He⁺ in a hard sphere with an axial octupole and a magnetic field

In atomic units and without spin, H = ½(p + A)² − 2/r + 0.6(2z³ − 3x²z − 3y²z), with A = ½(−y, x, 0), in the continuum ball r < 2, with ψ = 0 at its wall. Enclose E, the lowest level with L_z = −1. Levels are counted within that sector.

Bounds are rounded outwards (lower ones and floors down, upper ones up). Gaps come from the printed numbers.

Split off U = 0.6(2z³ − 3x²z − 3y²z) + 0.125(x² + y²), which is at least −9.6 in the ball. The rest, including ½L_z, separates, and local energies bound its first levels:
level | orbital | at least | with U = −9.6
1 | 2p | 0.074 | −9.526
2 | 3d | 1.985 | −7.615
3 | 4f | 4.072 | −5.528
4 | 3p | 4.546 | −5.054
5 | 5g | 6.419 | −3.181
6 | 4d | 7.773 | −1.827
7 | 6h | 9.047 | −0.553
8 | 5f | 11.189 | 1.589
9 | 4p | 11.635 | 2.035
10 | 7i | 11.962 | 2.362
11 | 6g | 14.874 | 5.274

Try f = r(2 − r)Y(1, −1), where Y(ℓ, m) are normalized spherical harmonics with Condon–Shortley signs.
  (2z³ − 3x²z − 3y²z)Y(1, −1) = r³[−(6√5/35)Y(2, −1) + (2√30/21)Y(4, −1)], and ⟨r³⟩ = 7/3.
  (x² + y²)Y(1, −1) = r²[(4/5)Y(1, −1) − (2√14/35)Y(3, −1)], and ⟨r²⟩ = 5/3.
With ⟨½p²⟩ = 21/8 and ⟨1/r⟩ = 7/8, E ≤ 2.625 − 1.75 − 0.5 + 1/6 ≤ 0.542, and the variance is 4.133. Temple's bound E ≥ ⟨H⟩ − variance/(ρ − ⟨H⟩) needs a floor ρ under level 2 but above ⟨H⟩, and −7.615 is too low.

To raise it, replace U by sU − 9.6(1 − s), so that every level rises with s. A floor ρ for one level then stays valid at larger s. There, each negative root of (H − ρ)v = μ(H − ρ)²v in a basis gives a floor ρ + 1/μ for one of the levels below (Lehmann). With 105 polynomials, and each s chosen beforehand from their Ritz values:
s | floor used | new floors, from level 1 | seconds, given the matrices
0.25 | 5.274 for level 11 | −7.105, −5.192, −3.111, −2.637, −0.744, 0.572, 1.900, 3.969, 4.462, 4.835 | 0.006
0.45 | 3.969 for level 8 | −5.183, −3.265, −1.202, −0.726, 1.208, 2.459, 3.884 | 0.006
0.55 | 3.884 for level 7 | −4.227, −2.305, −0.257, 0.225, 2.182, 3.395 | 0.006
0.65 | 3.395 for level 6 | −3.274, −1.348, 0.681, 1.173, 3.154 | 0.006
0.85 | 3.154 for level 5 | −1.379, 0.558, 2.533, 3.067 | 0.005
0.9 | 3.067 for level 4 | −0.907, 1.033, 2.991 | 0.005
1 | 2.991 for level 3 | 0.035, 1.979 | 0.005
With ρ = 1.979 as the floor for level 2, the single function f gives E ≥ 0.5417 − 4.133/1.437 ≥ −2.4. Four orthogonal functions, each normalized, do better:
function | row of H | row of H² | coefficient
r(2 − r)Y(1, −1) | 0.542, 1.336, −0.605, 0.876 | 4.426, 15.812, −3.239, 9.183 | 20
r(2 − r)(r − 5/4)Y(1, −1) | 1.336, 5.583, −0.468, 0.872 | 15.812, 70.630, −6.997, 18.262 | −4
r²(2 − r)Y(2, −1) | −0.605, −0.468, 2.645, −0.063 | −3.239, −6.997, 18.518, −0.677 | 1
r⁴(2 − r)Y(4, −1) | 0.876, 0.872, −0.063, 8.113 | 9.183, 18.262, −0.677, 127.161 | −1
That mixture has ⟨H⟩ ≈ 54.732/418 ≈ 0.131, ⟨H²⟩ ≈ 222.785/418 ≈ 0.533 and variance 0.516, so −0.15 ≤ E ≤ 0.14.

Lehmann's lower bound is Temple's for the best mixture. Here it and Ritz's upper bound use polynomials in r, x, y and z that vanish at the wall, and Δ ≈ 1.94 is the distance to level 2.
degree | functions | Lehmann from 1.979 | Ritz | gap/Δ | seconds, given the matrices
2 | 1 | −2.4 | 0.6 | 1.5 | 0.004
3 | 3 | −0.22 | 0.12 | 0.18 | 0.004
4 | 6 | −0.13 | 0.11 | 0.12 | 0.004
5 | 10 | −0.07 | 0.06 | 0.067 | 0.004
6 | 15 | 0.026 | 0.037 | 0.0057 | 0.005
8 | 28 | 0.0309 | 0.0357 | 0.0025 | 0.005
10 | 45 | 0.035253 | 0.035350 | 5.0e-5 | 0.004
12 | 66 | 0.0353389 | 0.0353431 | 2.2e-6 | 0.006
15 | 105 | 0.035342963 | 0.035342991 | 1.4e-8 | 0.01
The first floor, −7.615, is below E itself.

The best function has ⟨2z³ − 3x²z − 3y²z⟩ ≈ −0.561 (f has 0) and ⟨x² + y²⟩ ≈ 1.08 (f has 1.33), and its largest weights are 0.9431 on Y(1, −1), 0.0467 on Y(2, −1), 0.0098 on Y(4, −1), 2.9e-4 on Y(5, −1) and 6.7e-5 on Y(7, −1) (uncertified).

Scaling the applied fields:
factor | steps in s | level 2's floor before | after | lower | upper
0.1 | 1 | 1.475 | 2.435 | 0.52366 | 0.52367
0.3 | 3 | −0.545 | 2.336 | 0.42014 | 0.42015
0.7 | 6 | −4.585 | 2.136 | 0.20369 | 0.20370
1 | 7 | −7.615 | 1.979 | 0.03534 | 0.03535
At factor 1.3 no bound was found.